Ground-state bootstrap of an anharmonic well in a magnetic field

A spinless particle of unit mass and charge moves in ℝ³, with ħ = 1, in a uniform field B = 2 along z. H = ½(p − A)² + V, with A = ½B(−y, x, 0) and
  V = 3(x² + y² + z²) + (x² + y² + z²)² + (x²y² + x²z² + y²z²).
Bound the ground energy E₀ on both sides.

Bounds, including those on trial energies, are rounded outwards (lower ones down, upper ones up). Widths and growth factors come from the printed numbers, and keep two significant digits.

Expanded,
  H = 0.5p_x² + 0.5p_y² + 0.5p_z² − xp_y + yp_x + x⁴ + 3x²y² + 3x²z² + y⁴ + 3y²z² + z⁴ + 3.5x² + 3.5y² + 3z².
Means are averaged over the symmetries z → −z; (x, y) → (−x, −y); y → −y with complex conjugation; (x, y) → (y, −x). The equations of motion are
  i[H, x] = p_x + y
  i[H, y] = p_y − x
  i[H, z] = p_z
  i[H, p_x] = p_y − 4x³ − 6xy² − 6xz² − 7x
  i[H, p_y] = −p_x − 6x²y − 4y³ − 6yz² − 7y
  i[H, p_z] = −6x²z − 6y²z − 4z³ − 6z
and stationarity gives
  O = xp_x: ⟨p_x²⟩ + ⟨xp_y⟩ + ⟨yp_x⟩ − 4⟨x⁴⟩ − 6⟨x²y²⟩ − 6⟨x²z²⟩ − 7⟨x²⟩ = 0
  O = yp_y: ⟨p_y²⟩ − ⟨xp_y⟩ − ⟨yp_x⟩ − 6⟨x²y²⟩ − 4⟨y⁴⟩ − 6⟨y²z²⟩ − 7⟨y²⟩ = 0
  O = zp_z: ⟨p_z²⟩ − 6⟨x²z²⟩ − 6⟨y²z²⟩ − 4⟨z⁴⟩ − 6⟨z²⟩ = 0
No operator lowers the ground energy, so ⟨O†[H, O]⟩ ≥ 0:
  O = x − iy: −⟨xp_y⟩ + ⟨yp_x⟩ + ⟨x²⟩ + ⟨y²⟩ + 1 ≥ 0
  O = p_x + ip_y: −⟨p_x²⟩ − ⟨p_y²⟩ + 4⟨x³p_y⟩ − 6⟨x²yp_x⟩ + 6⟨xy²p_y⟩ + 6⟨xz²p_y⟩ − 4⟨y³p_x⟩ − 6⟨yz²p_x⟩ + 7⟨xp_y⟩ − 7⟨yp_x⟩ + 9⟨x²⟩ + 9⟨y²⟩ + 6⟨z²⟩ + 7 ≥ 0
  O = p_x − ip_y: ⟨p_x²⟩ + ⟨p_y²⟩ − 4⟨x³p_y⟩ + 6⟨x²yp_x⟩ − 6⟨xy²p_y⟩ − 6⟨xz²p_y⟩ + 4⟨y³p_x⟩ + 6⟨yz²p_x⟩ − 7⟨xp_y⟩ + 7⟨yp_x⟩ + 9⟨x²⟩ + 9⟨y²⟩ + 6⟨z²⟩ + 7 ≥ 0
  O = p_x − ix: −⟨p_x²⟩ + ⟨xp_y⟩ − ⟨yp_x⟩ − 4⟨x⁴⟩ − 6⟨x²y²⟩ − 6⟨x²z²⟩ − ⟨x²⟩ + 3⟨y²⟩ + 3⟨z²⟩ + 4 ≥ 0
  O = p_z − iz: −⟨p_z²⟩ − 6⟨x²z²⟩ − 6⟨y²z²⟩ − 4⟨z⁴⟩ + 3⟨x²⟩ + 3⟨y²⟩ + 3.5 ≥ 0
Products of x and p are Weyl-ordered.

The lowest Landau level and V ≥ 0 give E₀ ≥ 1. With mixed moments, H equals 4.14 + 1.0258x²y² + 1.025x²z² + 1.025y²z² + Σ v†Gv, where the positive pivots of G's Gaussian elimination show that it is a sum of squares:
  v = (z², y², x², 1), G = [1, 0.9875, 0.9875, −0.5055; 0.9875, 1, 0.9871, −0.5055; 0.9875, 0.9871, 1, −0.5055; −0.5055, −0.5055, −0.5055, 0.277], pivots ≈ 1.0, 0.025, 0.019, 0.019
    v†Gv = x⁴ + 1.9742x²y² + 1.975x²z² + y⁴ + 1.975y²z² + z⁴ − 1.011x² − 1.011y² − 1.011z² + 0.277
  v = (p_y, ip_x, iy, x), G = [0.5, −0.1665, −1.501, −0.5; −0.1665, 0.5, 0.5, 1.501; −1.501, 0.5, 4.511, 1.502; −0.5, 1.501, 1.502, 4.511], pivots ≈ 0.50, 0.44, 0.0050, 0.0049
    v†Gv = 0.5p_x² + 0.5p_y² − xp_y + yp_x + 4.511x² + 4.511y² − 3.002
  v = (ip_z, z), G = [0.5, 1.415; 1.415, 4.011], pivots ≈ 0.50, 0.0066
    v†Gv = 0.5p_z² + 4.011z² − 1.415
So E₀ ≥ 4.14.

By themselves, squares O†O with O above weight 2 add nothing, since their leading terms can't cancel. They count in the rows that impose both ⟨O†O⟩ ≥ 0 and ⟨O†[H, O]⟩ ≥ 0. The weights are 1 for x, y and z and 2 for each momentum. The table has the least and greatest ⟨H⟩ that the constraints allow, for all O up to a weight, from exactly checked semidefinite duals. The width between them is relative to E₀ − min V ≈ 4.39.

constraints | free moments | lower | upper | width | seconds
squares only | 9 | 4.16 | none | — | 0.04
both, weight 2 | 9 | 4.16 | 4.71 | 0.13 | 0.07
both, weight 3 | 22 | 4.39317 | 4.404 | 0.0025 | 0.2
both, weight 4 | 44 | 4.39358768 | 4.393623 | 8.0×10⁻⁶ | 0.8
both, weight 5 | 83 | 4.39358849 | 4.39358850 | 2.3×10⁻⁹ | 6

A trial state with 24 oscillator states a mode gives E₀ ≤ 4.39358850. With constraints left out at weight 3, each bound's distance from the opposite end of the best interval, [4.39358849, 4.39358850], grows by the factor in brackets:

restriction | lower | upper
momenta appear in no product | 4.3900 (×8.6) | 4.67 (×27)
no O above weight 2 mixes variables | 4.315 (×190) | 4.50 (×10)
⟨O†[H, O]⟩ ≥ 0 only to weight 2, stationarity kept | 4.16 (×560) | 4.71 (×30)
⟨O†O⟩ only to weight 2 | 4.16 (×560) | 4.71 (×30)

With ⟨H⟩ at most the trial state's energy, the constraints bound other means, beside uncertified values.

mean of | certified at weight 3 | an optimum with squares only
L = xp_y − yp_x | [−0.00009, 0.00026] | 0 within 10⁻⁴
x² + y² | [0.30703, 0.30747] | 0.33
(x² + y²)² | [0.1834, 0.1849] | 0.17

The trial states (x + iy)ᵐ exp(−(x² + y²)/4v − z²/0.64) have energies
  m = 0: 0.25/v + 1.33805 + 7.96v + 9v² ≤ 4.402 at v = 0.15
  m = 1: 0.5/v + 0.33805 + 15.92v + 27v² ≤ 6.667 at v = 0.15
At B = 0, weight 3 and a trial state put the ground energy in [4.23610, 4.23660], so the diamagnetic shift is in [0.156988, 0.157489]. In other fields, at weight 3:

B | E₀ | ⟨xp_y − yp_x⟩
1 | [4.276, 4.288] | [−0.0012, 0.0016]
3 | [4.5803, 4.5895] | [−0.0006, 0.0017]
4 | [4.8277, 4.8355] | [−0.0005, 0.0016]